The magnetization curve of the spin-½ Ising–Heisenberg bond-alternating chain

Each cell n ∈ ℤ has spins aₙ and bₙ of length ½ (ħ = 1), and

H = H₀ − h Sᶻ_total, with H₀ = Σₙ [aₙ·bₙ + 2 bᶻₙaᶻₙ₊₁].

Bound M, the ground state's Sᶻ per cell, for h ≥ 0.

Bounds on energies, M and h are rounded outwards (lower ones down, upper ones up). Widths come from the printed bounds.

Let e(h) be the ground-state energy per cell. At h = 0.8, the translates of

K = 0.31 a₁·b₁ + 0.69 a₂·b₂ + 1.37 bᶻ₁aᶻ₂ + 0.63 bᶻ₂aᶻ₃ − 0.21 aᶻ₁ − 0.58 aᶻ₂ − 0.01 aᶻ₃ − 0.32 bᶻ₁ − 0.48 bᶻ₂

add up to H. The lowest sectors of K begin at −0.242 for total Sᶻ = −3/2 (5 states), −0.918 for −½ (10), −0.92203 for ½ (10) and −0.735 for 3/2 (5). So e(0.8) ≥ −0.923.

Below, L ≤ e comes in the same way from clusters of up to nine spins, with the best added operator that cancels between translates. These are separate certificates, which are not printed, and L(0.8) = −0.8973 improves on the bound from K. A matrix-product state with ⟨H₀⟩ ≤ ε and magnetization m (both rounded safely) gives e ≤ U = ε − hm, rounded up. Reversing all spins shows that M ≥ 0 for h > 0. A ground state at h is a trial state at h′, so (h′ − h)M ≤ U(h) − L(h′), and the best h′ on each side gives the last column. A cluster certificate proves M = 1 for h > 2.001.

h | ε | m | U | L | proved M
0 | −0.8866 | 0 | −0.8866 | −0.898 | within ±0.014
0.2 | −0.8866 | 0 | −0.8866 | −0.898 | 0 to 0.018
0.4 | −0.8866 | 0 | −0.8866 | −0.898 | 0 to 0.027
0.6 | −0.8866 | 0 | −0.8866 | −0.898 | 0 to 0.054
0.8 | −0.8568 | 0.0401 | −0.8888 | −0.8973 | 0 to 0.11
1 | −0.7932 | 0.1111 | −0.9043 | −0.9107 | 0.03 to 0.16
1.2 | −0.69576 | 0.19997 | −0.93572 | −0.9363 | 0.12 to 0.25
1.4 | −0.51731 | 0.33333 | −0.98397 | −0.98398 | 0.238 to 0.334
1.6 | −0.51731 | 0.33333 | −1.05063 | −1.05065 | 0.33 to 0.50
1.8 | −0.24999 | 0.5 | −1.14999 | −1.15001 | 0.4967 to 0.5001
2 | 0.75001 | 1 | −1.24999 | −1.25001 | 0.49 to 1
2.2 | 0.75 | 1 | −1.45 | −1.45 | 1

The trial energy −0.8866 exceeds L(0.8) by at most 0.0107, so M ≤ 0.0107/(0.8 − h) below 0.8. For 0 < h ≤ 0.45, this keeps M within 0 to 0.031. The trial state at h = 0 has, averaged over n, ⟨aₙ·bₙ⟩ = −0.568 and ⟨bᶻₙaᶻₙ₊₁⟩ = −0.159.

The trial energy −0.51731 − 0.33333h exceeds L(1.4) by at most 0.000008 and L(1.6) by at most 0.000012, so 0.33333 − 0.000008/(h − 1.4) ≤ M ≤ 0.33333 + 0.000012/(1.6 − h) in between. For 1.45 ≤ h ≤ 1.55, this keeps M within 0.33317 to 0.33357, where 1/3 is 1/3 of saturation. The trial state at h = 1.4 has, averaged over n, ⟨aᶻₙ⟩ = 0.167, ⟨bᶻₙ⟩ = 0.167, ⟨aₙ·bₙ⟩ = −0.374 and ⟨bᶻₙaᶻₙ₊₁⟩ = −0.072.

At h = 0.4, the rows 0 and 0.8 give (−0.898 + 0.8866)/0.4 ≤ M ≤ (−0.8866 + 0.8973)/0.4. That interval depends on the cluster (a run of sites in the order a₁, b₁, a₂, …) as follows. The row a₁…a₃ beats the −0.923 of K on the same cluster, because K has only simple weights and no other added operator.

best of up to three clusters of each length, by the sum of both L | L(0) | L(0.8) | M(0.4) | width, as a part of saturation | time
a₁b₁a₂ | −0.958 | −0.97 | 0 to 0.21 | 21% | 0.05 s
b₁…a₃ | −0.958 | −0.958 | 0 to 0.18 | 18% | 0.06 s
a₁…a₃ | −0.917 | −0.917 | 0 to 0.076 | 7.6% | 0.09 s
a₁…b₃ | −0.917 | −0.917 | 0 to 0.076 | 7.6% | 0.07 s
a₁…a₄ | −0.904 | −0.904 | 0 to 0.044 | 4.4% | 0.1 s
a₁…b₄ | −0.904 | −0.904 | 0 to 0.044 | 4.4% | 0.3 s
first table (up to 9 spins) | −0.898 | −0.8973 | 0 to 0.027 | 2.7% | 3 s

The rounded table can't prove an exactly flat plateau, but it limits how wide one can be. A state of magnetization M has ⟨H₀⟩ ≥ L + hM for every row of the first table. To be a ground state it must lie at or below every trial energy, which is possible only between the fields listed here for chosen values of M, and in any case not beyond the saturation bound 2.001.

M | ⟨H₀⟩ ≥ | lowest h | highest h
0 | −0.8973 | 0 | (−0.7932 + 0.8973)/0.1111 ≤ 0.94
1/3 | −0.51732 | (−0.51732 + 0.69576)/(1/3 − 0.19997) ≥ 1.33 | (−0.24999 + 0.51732)/(0.5 − 1/3) ≤ 1.61
1/2 | −0.25001 | (−0.25001 + 0.51731)/(0.5 − 0.33333) ≥ 1.60 | (0.75 + 0.25001)/(1 − 0.5) ≤ 2.01